Barta bounds for the 2pπ level of MgH¹²⁺ at R = 0.6

An electron in ℝ³ has H = −½Δ − 12/r_A − 1/r_B in atomic units, with A and B fixed 0.6 apart. With ξ = (r_A+r_B)/0.6 and η = (r_B−r_A)/0.6, 2pπ is ρe^(iφ)f(ξ)g(η), in cylindrical ρ and φ, where f has no node and g has no node. We enclose its energy E without any integral.

Bounds are rounded outwards (lower ones down, upper ones up). Gaps come from the printed bounds.

The atomic ψ = ρe^(iφ)exp(−6r_A) has Hψ/ψ = −18 − 1/r_B, which has no floor. With both cusps, ρe^(iφ)exp(−6r_A − (1/2)r_B) has Hψ/ψ = −145/8 − 3cos θ, where AB subtends θ at the electron, so −169/8 ≤ E ≤ −121/8.

For E = −(50/9)p², 2r_Ar_B(H−E) acts on fg as the sum of
X = −(ξ²−1)∂² − 4ξ∂ + p²(ξ²−1) − 7.8ξ and Y = −(1−η²)∂² + 4η∂ + p²(1−η²) − 6.6η.
X's lowest eigenvalue α and Y's lowest β grow with p and cancel at 2pπ, so α + β ≥ 0 at some p proves E ≥ −(50/9)p². By Barta's inequality they lie within the ranges of Xf/f and Yg/g for positive trial functions.

From below, take p = 1.885, t = (ξ−1)/(ξ+1) in [0,1), and f = (ξ+1)^(0.07) e^(−1.885ξ)h(t). Then Xf/f has the term (3.77×2.07 − 7.8)ξ ≥ 0.0039, and the rest is −0.4039 − 0.0749t − [t(1−t)²h″ + (2 − 9.4t − 0.14t²)h′]/h. Put h = exp(∫v dt) with v = 0.01. That makes the rest
−0.4239 + 0.019t + 0.0016t² − 0.0001t³,
which runs from −0.4239 at t = 0 to −0.4034 at 1. Adding the ξ term's 0.0039, α ≥ −0.420.
Put g = exp(∫v dη) with v = 1.67 + 0.13η. Then Yg/g = 3.5532 − 6.6η − 3.5532η² − (1−η²)(2.9189 + 0.4342η + 0.0169η²) + 4η(1.67 + 0.13η)
= 0.6343 − 0.3542η − 0.1312η² + 0.4342η³ + 0.0169η⁴,
whose turning and end values are 0.4400 at η = −1, 0.7284 at −0.43, 0.4703 at 0.62 and 0.6000 at 1. So β ≥ 0.440, α + β ≥ 0.02, and E ≥ −(50/9)(1.885)² ≥ −19.75. Here and below, coefficients are shown rounded, but each step and value uses the exact ones.

From above, take p = 1.865, and f = (ξ+1)^(0.09) e^(−1.865ξ)h(t). Then Xf/f has the term (3.73×2.09 − 7.8)ξ ≤ −0.0043, and the rest is −0.5157 − 0.0981t − [t(1−t)²h″ + (2 − 9.28t − 0.18t²)h′]/h. Put h = exp(∫v dt) with v = 0.01. That makes the rest
−0.5357 − 0.0054t + 0.002t² − 0.0001t³,
which runs from −0.5357 at t = 0 to −0.5392 at 1. Adding the ξ term's −0.0043, α ≤ −0.540.
Put g = exp(∫v dη) with v = 1.73 + 0.04η. Then Yg/g = 3.4782 − 6.6η − 3.4782η² − (1−η²)(3.0329 + 0.1384η + 0.0016η²) + 4η(1.73 + 0.04η)
= 0.4453 + 0.1816η − 0.2869η² + 0.1384η³ + 0.0016η⁴,
whose turning and end values are −0.1600 at η = −1, 0.4818 at 0.50, 0.4782 at 0.86 and 0.4800 at 1. So β ≤ 0.482, α + β ≤ −0.058, and E ≤ −(50/9)(1.865)² ≤ −19.32.

At p = 1.885, α's floor −0.420 becomes −0.48 without the coefficient 0.01. At p = 1.885, β's floor 0.440 becomes −6.08 without the coefficient 1.67 and −0.08 without the coefficient 0.13. Without (ξ+1)^(0.07), Xf/f would fall like −0.26ξ and give no bound.

Tuning p and the polynomials in the two exponents, of the listed degrees in t and η, gives these bounds on E. It starts from a fit to the finite-difference results below. The slack is how far the floors lie under α and β at the true p.
degrees | lower | upper | gap/(−E) | slack under α, β | time
0, 0 | −57.2 | −6.5 | 260% | 0.07, 7 | 4 ms
0, 1 | −21.2 | −19.3 | 9.7% | 0.07, 0.5 | 30 ms
1, 2 | −19.61 | −19.47 | 0.72% | 2×10⁻⁵, 0.05 | 70 ms
1, 3 | −19.514 | −19.488 | 0.13% | 2×10⁻⁵, 0.009 | 70 ms
2, 4 | −19.4953 | −19.4921 | 0.016% | <10⁻⁶, 0.0009 | 80 ms
3, 6 | −19.493094 | −19.493044 | 0.00026% | <10⁻⁶, 1×10⁻⁵ | 0.2 s

Finite differences, uncertified, give E ≈ −19.4931 and α = −β ≈ −0.4904. At degree 2, the best Yg/g touches its floor at −1.00 (weight 0.09) and 0.62 (weight 0.91), the weights being the Lagrange multipliers of the search for the highest floor. As a distribution these have ⟨η⟩ = 0.47 and ⟨η²⟩ = 0.44, against the true 0.54 and 0.38.